A band-filling lower bound for the Hubbard model on the zigzag ladder at n = 9/8

Spin-½ electrons move on an infinite one-dimensional lattice. The bonds are of two types:
  α (first neighbours): j–(j+1), with t = 1
  β (second neighbours): j–(j+2), with t = 0.3
Each site has four bonds.

  H = −Σ_bonds t T_ij + Σ_sites U d_i,

with T_ij = Σ_σ (c†_iσ c_jσ + h.c.), n_i = n_i↑ + n_i↓ and d_i = n_i↑ n_i↓. Here U = 5. There are n = 9/8 electrons per site, and e is the ground-state energy per site. How well does Pauli's principle for the Hubbard operators bound e?

Bounds are rounded outwards (lower ones down, upper ones up). Gaps and percentages come from the printed numbers.

All sites are equivalent, so a ground state averaged over lattice symmetries and spin rotations has ⟨n_iσ⟩ = 9/16. Split c_σ into ξ_σ = c_σ(1 − n_−σ) and η_σ = c_σ n_−σ. Their mean anticommutators are 7/16 and 9/16, with no cross term. On a site Σ_σ η†η = 2d and ξ†η = 0, so for any μ and λ, H − μN is a quadratic form in (ξ, η). Each level ε of the hopping matrix gives it the block [[ε − μ, ε − λ], [ε − λ, ε − μ + 2.5]]. Since 0 ≤ A†A ≤ {A, A†} for any sum A of these operators, the matching block of occupations lies between 0 and diag(7/16, 9/16). Its least energy f is the sum of the negative eigenvalues of that diagonal matrix times the form's block. They solve E² − τE + D = 0, with τ the product's trace and D its determinant. With both spins,
  e ≥ 1.125μ + 2 avg f(ε),
where avg is the mean over the levels.

The band is ε = −2 cos k − 0.6 cos 2k. Let w sum the products of t over the walks of j steps from the origin to each site. By j:
    1: 1 on (−1), (1); 0.3 on (−2), (2). Σw² = 2.18.
    2: 2.18 on (0); 1 on (−2), (2); 0.6 on (−3), (−1), (1), (3); 0.09 on (−4), (4). Σw² = 8.2086.
    3: 3.54 on (−1), (1); 1.881 on (−2), (2); 1.8 on (0); 1.27 on (−3), (3); 0.9 on (−4), (4); 0.27 on (−5), (5); 0.027 on (−6), (6). Σw² = 40.37258.
    4: 8.2086 on (0); 5.62 on (−2), (2); 5.124 on (−1), (1); 3.924 on (−3), (3); 2.1124 on (−4), (4); 1.308 on (−5), (5); 0.54 on (−6), (6); 0.108 on (−7), (7); 0.0081 on (−8), (8). Σw² ≈ 226.81.
    5: 16.543 on (−1), (1); 13.62 on (0); 12.1443 on (−2), (2); 9.662 on (−3), (3); 7.08 on (−4), (4); 3.862 on (−5), (5); 2.05215 on (−6), (6); 0.9405 on (−7), (7); 0.27 on (−8), (8); 0.0405 on (−9), (9); 0.00243 on (−10), (10). Σw² ≈ 1354.9.
The moment M_j = avg ε^j is (−1)^j w at the start, and M_2j = Σw². These and longer walks give M_1 = 0, M_2 = 2.18, M_3 = −1.8, M_4 = 8.2086, M_5 = −13.62, M_6 = 40.37258, M_7 = −86.7006 and M_8 ≈ 226.81. Numbers marked ≈ are rounded from exact fractions, which the later steps use.

A site's |t| add up to 2.6, so x = ε/2.6 lies in [−1, 1], and any polynomial p(x) ≤ f there gives a bound. It suffices that p ≤ 0, p ≤ τ and p² − τp + D ≥ 0, which exact root isolation confirms. The mean of x^j is M_j/2.6^j, shown rounded where it is long.
  μ = 2, λ = 0.4: τ = ε − 0.59375, D = −(441/2560)ε − 1827/6400, p = −0.881x² + 1.469x − 0.972, and 2.25 + 2(−0.972 − 0.881 × 109/338) gives e ≥ −0.2623.
  μ = 2.3, λ = 0.7: τ = ε − 0.89375, D = −(441/2560)ε − 1197/5120, p = 0.025x⁴ − 0.339x³ − 0.952x² + 1.788x − 1.119, and 2.5875 + 2(−1.119 − 0.952 × 109/338 − 0.339 × (−0.10241) + 0.025 × 0.17963) gives e ≥ −0.1861.
For the last, with each entry rounded from its exact value:
ε | τ | D | roots | f | p
−2.6 | −3.4938 | 0.2141 | −3.4314, −0.0624 | −3.4938 | −3.4950
−1.95 | −2.8438 | 0.1021 | −2.8074, −0.0364 | −2.8438 | −2.8446
−1.3 | −2.194 | −0.010 | −2.198, 0.004 | −2.198 | −2.207
−0.65 | −1.544 | −0.122 | −1.619, 0.075 | −1.619 | −1.620
0 | −0.894 | −0.234 | −1.105, 0.212 | −1.105 | −1.119
0.65 | −0.244 | −0.346 | −0.722, 0.479 | −0.722 | −0.737
1.3 | 0.406 | −0.458 | −0.503, 0.910 | −0.503 | −0.504
1.95 | 1.056 | −0.570 | −0.393, 1.449 | −0.393 | −0.449
2.6 | 1.706 | −0.682 | −0.334, 2.040 | −0.334 | −0.597

Upper bounds come from trial states. Uncorrelated sites, filled at random so as to minimize just the on-site terms, have energy 0.625. A Hartree–Fock state (local spins up to 0.38, a net spin of 0.17 per site) gives e ≤ 0.1881. Matrix-product states of bond dimension 16, 40 and 100 give e ≤ 0.0292, 0.0262 and 0.0256. A gap is the distance from a lower bound to 0.0256, relative to the energy 0.625 − 0.0256 = 0.5994 gained over the uncorrelated sites.

Higher degrees use longer walks:
highest degree allowed | μ | λ | lower bound | gap | seconds
2 | 2 | 0.4 | −0.2623 | 48% | 0.3
4 | 2.3 | 0.7 | −0.1861 | 35% | 0.2
6 | 2.2 | 0.7 | −0.1833 | 35% | 0.2
8 | 2.25 | 0.7 | −0.1766 | 34% | 0.2
12 | 2.24 | 0.7 | −0.1763 | 34% | 0.4
16 | 2.25 | 0.7 | −0.1762 | 34% | 0.6
24 | 2.25 | 0.7 | −0.1761 | 34% | 3

Bounding the two parts of H separately gives −1.1786 for the free band (at degree 24) and 0.625 for the on-site term, or −0.5536 together, a gap of 97%. The table's last row closes 65% of that. With λ = μ, so that no multiple of ξ†η = 0 is added to H − μ Σ c†c, degree 24 gives −0.5889 in place of −0.1761.

Anderson's bound instead spreads one cell of H − μN over equivalent terms of an operator h on the sites 0 1 2 3 4 5, numbered from 1, and takes its lowest level over all particle numbers. The best weights, at μ = 4.351, round to
  h = −0.177(T_12 + T_56)/2 − 0.496(T_23 + T_45)/2 − 0.327 T_34 − 0.087(T_13 + T_46)/2 − 0.213(T_24 + T_35)/2 + 0.365(d_1 + d_6)/2 + 1.695(d_2 + d_5)/2 + 2.94(d_3 + d_4)/2 − 0.304(n_1 + n_6)/2 − 1.457(n_2 + n_5)/2 − 2.59(n_3 + n_4)/2.
With 0, 1, 2, … electrons the lowest levels are about 0.00, −1.75, −3.17, −3.92, −4.57, −4.74, −4.899, −4.899, −4.863, −4.79, −4.62, −4.25, −3.70. The proved minimum gives e ≥ −4.8993 + 4.351 × 1.125 ≥ −0.0045. A separate certificate, not shown, has less rounded coefficients, and its own minimum over all particle numbers gives −0.0044.
Below, U varies, and new upper bounds are from mean-field states.
U | separate parts | degree 24 | cluster | upper bound
1.25 | −1.0223 | −0.8526 | −0.8417 | −0.7801
2.5 | −0.8661 | −0.5991 | −0.5237 | −0.3846
5 | −0.5536 | −0.1761 | −0.0044 | 0.0256
10 | 0.0714 | 0.5450 | 0.7871 | 0.9262
20 | 1.3214 | 1.8587 | 2.1233 | 2.1889
The cluster beats the degree-24 bound in every row.

Result: −0.0044 ≤ e ≤ 0.0256, a gap of 5.0%. The lower bound comes from the separate certificate for the cluster. The best mean-field energy found, 0.1881, is too high by 0.1625 to 0.1925.